Weighted clusters for the spin-1/2 Heisenberg model in a field on a modulated star lattice, J = (0.5, 1, 0.6), h = 0.8

Spins 1/2 sit on an infinite star lattice with a periodic pattern of couplings. Its 2D cell has six sites (A1 to A3, B1 to B3), and B2(0,1) is B2 shifted by (0,1) cells. Each cell's nine bonds form three symmetry classes:
class 1, J₁ = 0.5: A1–A2, A1–A3, A2–A3 (making triangles)
class 2, J₂ = 1: B1–B2, B1–B3, B2–B3 (making triangles)
class 3, J₃ = 0.6: A1–B1, A2–B2(0,1), A3–B3(1,0) (making dimers)
H = Σ J Sᵢ·Sⱼ − h Σ Sᶻᵢ counts each bond once, with h = 0.8 and ħ = 1. Bound the ground-state energy per site, e.

Bounds are rounded outwards (lower ones down, upper ones up), and the levels in the term-by-term sum down. Unless stated otherwise, gaps and percentages come from the printed numbers.

Let c₁, c₂, c₃ be the means of ⟨S·S⟩ over each class and m(A), m(B) those of ⟨Sᶻ⟩ over each letter's sites. Then e = 0.25 c₁ + 0.5 c₂ + 0.3 c₃ − 0.4 m(A) − 0.4 m(B). Let each bond take the field 0.5 |J| from an A site and (4/13)|J| from a B site. One bond splits by its total Sᶻ, with levels −0.375, 0.125, −0.125, 0.375 in class 1; −0.75, 0.25, −3/52, 29/52 in class 2; −0.15 ± √(0.3² + (3/52)²), −6/65, 51/130 in class 3. Term by term, e ≥ −(1/2) × 0.375 − (1/2) × 0.75 − (1/2) × 0.4555 > −0.7903.

Any state bounds e from above. These repeat a unit along the given cell vectors, perhaps with commuting or disjoint gates on top, so that interval arithmetic can evaluate them on the infinite lattice.
optimized unit | repeated by | e ≤
six unentangled spins | (1,0) (0,1) | −0.2675
six spins with 9 commuting gates exp(−iθSᶻSᶻ), one a bond, in local axes | (1,0) (0,1) | −0.3451
one 12-site cluster | (1,0) (1,−2) | −0.3537
one 14-site and one 10-site cluster joined by four 4-site and one 3-site gate | (2,0) (0,2) | −0.3623

For Anderson's cluster bound, spread one cell's total couplings, 1.5 for c₁, 3 for c₂, 1.8 for c₃, −2.4 for m(A) and −2.4 for m(B), over the matching terms in a cluster, to make an operator W. Averaged over its symmetry copies, ⟨W⟩ = 6e in the ground state, so e ≥ λ/6 for its lowest eigenvalue λ. The weights can be tuned, and other terms added with weights that cancel over equivalent places, since neither changes that average. These are five of 38 clusters tried with tuned weights, each the best trade-off of bound and simplicity in its size range, except IV, picked as a weaker contrast:
I, A1 with its three neighbours and four further sites: A1, B1, A2, A3, B2, B3, A2(0,−1), A3(−1,0)
II, A1 with its three neighbours and six further sites: A1, B1, A2, A3, B2, B3, B2(0,1), B3(1,0), A2(0,−1), A3(−1,0)
III, a class-2 triangle with its three neighbours and six further sites: B1, B2, B3, A1, A2(0,−1), A3(−1,0), A2, A3, A1(−1,0), A1(0,−1), A2(−1,0), A3(0,−1)
IV, a dodecagon: A1, A2, B2(0,1), B3(0,1), A3(−1,1), A1(−1,1), B1(−1,1), B2(−1,1), A2(−1,0), A3(−1,0), B3, B1
V, A1 with its three neighbours and ten further sites: A1, B1, A2, A3, B2, B3, B2(0,1), B3(1,0), A2(0,−1), A3(−1,0), A2(−1,0), A3(0,−1), A1(−1,0), A1(0,−1)

The table has certified lower bounds on e, with the number of free weights in brackets. The gap is from a row's best bound to the best trial state's energy, relative to that energy's magnitude, 0.3623.
cluster | sites | bonds by class | equal weights | tuned weights | added pair terms | added three-site terms | gap | seconds
I | 8 | 3+3+3 | −0.4115 | −0.3823 (6) | −0.3798 (18) | −0.3791 (45) | 4.6% | 1
II | 10 | 3+3+5 | −0.4231 | −0.3766 (8) | −0.3750 (28) | −0.3728 (80) | 2.9% | 4
III | 12 | 9+3+3 | −0.4337 | −0.3768 (2) | −0.3760 (4) | −0.3756 (5) | 3.7% | 3
IV | 12 | 3+3+6 | −0.5751 | none free | none free | none free | 59% | 0.5
V | 14 | 9+3+5 | −0.4263 | −0.3744 (13) | −0.3733 (67) | not run | 3.0% | 32
On II, tuned weights close 76% of the gap from −0.4231, added pair terms 2.6% and added three-site terms 3.6%. The 10 sites of II beat the 12 of IV by 0.2023.

Number the sites of II from 1 to 10. Each row's terms share its weight evenly.
for | terms | equal weight | mean in a ground state of that W | tuned weight
c₁ | 1–3, 1–4 | 1 | −0.460 | 1.084
c₁ | 3–4 | 0.5 | 0.250 | 0.416
c₂ | 2–5, 2–6 | 2 | 0.002 | 2.075
c₂ | 5–6 | 1 | −0.734 | 0.925
c₃ | 1–2 | 0.36 | −0.235 | 0.791
c₃ | 3–7, 4–8 | 0.72 | 0.132 | 0.347
c₃ | 5–9, 6–10 | 0.72 | −0.062 | 0.662
m(A) | 1 | −0.48 | −0.132 | −0.963
m(A) | 3, 4 | −0.96 | 0.343 | −1.02
m(A) | 9, 10 | −0.96 | 0.492 | −0.417
m(B) | 2 | −0.48 | 0.463 | −0.933
m(B) | 5, 6 | −0.96 | 0.008 | −1.247
m(B) | 7, 8 | −0.96 | 0.492 | −0.22
Equal weights let c₂ be −0.734 on 5–6 but 0.002 on the equivalent 2–5. Tuning gives these two terms the weights 0.93 and 1.0, and both means become −0.226 in a mixture of the tuned W's lowest states. For total Sᶻ = 0, 1, 2, 3, 4, W's lowest levels are −2.1832, −2.2596, −2.2599, −2.2590, −1.9762, and no other sector goes below the least of them. With these rounded weights, interval Cholesky factorization proves W ≥ −2.2599, so e ≥ −0.3767. The table's −0.3766 comes from a separate certificate, with the weights tuned to seven decimals.

That optimum still tells apart operators that the lattice makes equivalent. Added terms equalize the sets (a), (b) and (c) in turn, each the best of up to four tried, using four of the 20 further free weights.
set | added terms | mean just before its turn | weight
(a) | Sᶻ₁Sᶻ₉, Sᶻ₁Sᶻ₁₀ | −0.005 | 0.18
(a) | Sᶻ₉Sᶻ₁₀ | −0.041 | −0.18
(b) | Sᶻ₂Sᶻ₇, Sᶻ₂Sᶻ₈ | −0.008 | 0.042
(b) | Sᶻ₇Sᶻ₈ | −0.080 | −0.042
(c) | Sᶻ₁Sᶻ₅, Sᶻ₁Sᶻ₆ | 0.051 | 0.025
(c) | Sᶻ₂Sᶻ₉, Sᶻ₂Sᶻ₁₀ | 0.063 | 0.105
(c) | Sᶻ₆Sᶻ₉, Sᶻ₅Sᶻ₁₀ | 0.039 | −0.13
The 13 earlier weights are now 1.083, 0.417, 2.067, 0.933, 0.754, 0.36, 0.686, −0.989, −1.043, −0.368, −0.914, −1.282, −0.204. With this rounding, W ≥ −2.2522, so e ≥ −0.3754, a gain of 0.0013. With unrounded weights, the three steps bring 45%, 32% and 23% of the gain. The table's −0.3750 comes from a separate certificate, with all 28 free weights tuned to seven decimals.

The best lower bound is the table's entry for II with added three-site terms, whose certificate isn't printed. So −0.3728 ≤ e ≤ −0.3623, which is 0.0948 to 0.1053 below the unentangled state's −0.2675. Diagonalizing 12 sites with periods (1,0) (1,−2) gives an uncertified −0.3696.
uncertified mean | optimum of cluster II | best trial state | difference × coefficient in e
c₁ | −0.1611 | −0.1626 | −0.0004
c₂ | −0.2234 | −0.2294 | −0.0030
c₃ | −0.2696 | −0.2457 | 0.0072
m(A) | 0.2078 | 0.1970 | 0.0043
m(B) | 0.1419 | 0.1363 | 0.0022
The last column adds up to 0.0103, which differs from cluster II's gap of 0.0105 owing to rounding.

Retuning cluster II, without added terms, at other values of h gives these bounds, beside some of its uncertified means:
h | e ≥ | m(A) | m(B)
0.2 | −0.3217 | 0.02 | 0.01
0.4 | −0.3287 | 0.07 | 0.04
0.6 | −0.3477 | 0.15 | 0.10
1 | −0.4124 | 0.25 | 0.16
1.2 | −0.4565 | 0.30 | 0.18
1.6 | −0.5866 | 0.47 | 0.20
Used as a trial state at another h, the original ground state has energy e + (−0.5 m(A) − 0.5 m(B))(h − 0.8), which can't be below that row's bound. Since e ≤ −0.3623, h = 1.2 gives 0.5 m(A) + 0.5 m(B) ≤ (−0.4565 + 0.3623)/(−0.4) ≤ 0.236 and h = 0.4 gives 0.5 m(A) + 0.5 m(B) ≥ (−0.3287 + 0.3623)/0.4 ≥ 0.084.